Certified bond orders and spin correlations of an acyclic C₁₂H₁₄ hydrocarbon in the Hubbard model

The molecule is C₁₂H₁₄, with the SMILES C=CC=C(C=C)C=C(C=C)C=C. Its 12 carbons, numbered in that order, have one π orbital each, and the 11 bonds are 1–2–3–4–5–6, 7–8–9–10, 11–12, 4–7 and 8–11. The Hamiltonian is H = −Σ tᵢⱼhᵢⱼ + U Σ nᵢ↑nᵢ↓, where hᵢⱼ = Σσ (c†ᵢσ cⱼσ + h.c.) hops along a bond. The hopping tᵢⱼ is 0.9 on 2–3, 4–5, 4–7, 8–9 and 8–11, and 1.1 on the other bonds, with U = 2.

Consider the lowest state of this finite lattice model with 12 π electrons and total spin S = Sᶻ = 0, or the equal mixture if there are several. We bound its expectation values of 12 local operators X, such as h₅₆, n₆↑n₆↓ and S₅·S₆. A bond's order is ⟨hᵢⱼ⟩/2.

Bounds are rounded outwards (lower ones down, upper ones up). Ratios and percentages come from the printed numbers.

The Hückel levels are ±2.115, ±1.753, ±1.301, ±1.100, ±0.839 and ±0.398, so 12 free electrons close a shell below a gap of 0.796. Atom by atom, the frontier orbitals are (0.41, 0.15, −0.44, −0.28, 0.10, 0.26, 0.32, 0.34, −0.12, −0.32, −0.12, −0.32) at −0.398 and (0.41, −0.15, −0.44, 0.28, 0.10, −0.26, 0.32, −0.34, −0.12, 0.32, −0.12, 0.32) at 0.398. A Lanczos vector of spin 0 over 853,776 determinants shows that the lowest singlet has ⟨H⟩ ≤ −10.0501, against −9.0346 for the best determinant found, a correlation energy of 1.0155. So that singlet's ⟨X⟩ lies between the least and greatest values over all moments that obey its ceiling on ⟨H⟩, make ⟨A†B⟩ a positive semidefinite matrix, and have ⟨A†Z⟩ = 0 for Z = Σnᵢ − 12 and the total Sᶻ and S⁺. They are also invariant under spin rotations, particle–hole conjugation and the symmetry (9↔11, 10↔12). A and B run over 1, cᵢσ, nᵢ, nᵢ↑nᵢ↓, cᵢ↑cᵢ↓ and the spins Sᵢ and the families below, together with adjoints, spin-rotated images and i ↔ j.

level | added | moments | ⟨H⟩ ≥ | room under the ceiling | room/correlation energy | seconds for all X
1 | nᵢ↓cᵢ↑ on the 12 atoms | 296 | −10.4277 | 0.3776 | 37% | 3.9
2 | Sᶻᵢcⱼ↑ + S⁻ᵢcⱼ↓ on the 11 bonds | 515 | −10.1974 | 0.1473 | 15% | 8.2
3 | Sᶻᵢcₖ↑ + S⁻ᵢcₖ↓ on the 12 pairs i, k two bonds apart; c†ᵢσ cⱼσ′ and cᵢσ cⱼσ′ on the 11 bonds; nᵢcⱼ↑ on the 11 bonds | 1579 | −10.1091 | 0.0590 | 5.8% | 97
4 | stationarity conditions, ⟨[H, A†B]⟩ = 0, true of any eigenstate, for A and B of the form cᵢ↑ or nᵢ↓cᵢ↑ | 1633 | −10.1073 | 0.0572 | 5.6% | 110

Each end of each interval on ⟨X⟩ has its own verified certificate.

X | free electrons | level 1 | level 2 | level 3 | level 4 | symmetry-averaged trial state
h₁₂ | 1.796 | [0.78, 1.98] | [1.18, 1.91] | [1.382, 1.844] | [1.501, 1.740] | 1.684
h₂₃ | 0.858 | [0.06, 1.59] | [0.32, 1.32] | [0.480, 1.118] | [0.623, 0.957] | 0.760
h₃₄ | 1.534 | [0.48, 1.84] | [0.94, 1.74] | [1.180, 1.663] | [1.282, 1.570] | 1.489
h₄₅ | 0.735 | [−0.02, 1.45] | [0.24, 1.18] | [0.390, 0.990] | [0.547, 0.837] | 0.675
h₄₇ | 0.839 | [0.05, 1.57] | [0.32, 1.30] | [0.487, 1.099] | [0.613, 0.969] | 0.753
h₅₆ | 1.851 | [0.86, 1.99] | [1.25, 1.94] | [1.455, 1.874] | [1.575, 1.760] | 1.716
h₅₆ − h₄₅ | 1.116 | [−0.40, 1.92] | [0.19, 1.62] | [0.534, 1.430] | [0.748, 1.211] | 1.041
n₄↑n₄↓ | 0.250 | [0.05, 0.35] | [0.105, 0.259] | [0.133, 0.229] | [0.161, 0.210] | 0.184
n₆↑n₆↓ | 0.250 | [0.02, 0.35] | [0.069, 0.240] | [0.098, 0.205] | [0.132, 0.165] | 0.151
S₁·S₃ | 0.000 | [−0.67, 0.67] | [−0.34, 0.59] | [−0.065, 0.112] | [−0.057, 0.104] | 0.040
S₄·S₅ | −0.051 | [−0.64, 0.64] | [−0.31, 0.08] | [−0.187, 0.017] | [−0.163, 0.006] | −0.070
S₅·S₆ | −0.321 | [−0.69, 0.69] | [−0.60, −0.28] | [−0.548, −0.359] | [−0.484, −0.408] | −0.463

Level 2 proves that bond 5–6 has a higher order than 4–5 and that the interaction lowers ⟨n₆↑n₆↓⟩. Level 3 proves that the interaction lowers ⟨S₅·S₆⟩ and that the interaction lowers ⟨n₄↑n₄↓⟩. No level proves that the spins on atoms 1 and 3 are ferromagnetically correlated, as in the trial state. Subtracting level 4's intervals of h₅₆ and h₄₅ would give [0.738, 1.213], 1.03 times as wide as bounding the difference itself. Stationarity narrows the intervals by 9% for S₁·S₃ up to 69% for n₆↑n₆↓.

A worse trial state raises the ceiling. At level 3 the interval for h₄₅ then grows like this:

ceiling raised by | room | interval | width/√room
0 | 0.0590 | [0.390, 0.990] | 2.5
0.06 | 0.1190 | [0.263, 1.110] | 2.5
0.2 | 0.2590 | [0.059, 1.293] | 2.4
0.9 | 0.9590 | [−0.523, 1.736] | 2.3

From the first row to the third, the width goes as the room to the power 0.49, near the ½ expected if the least energy at fixed ⟨X⟩ is quadratic in ⟨X⟩.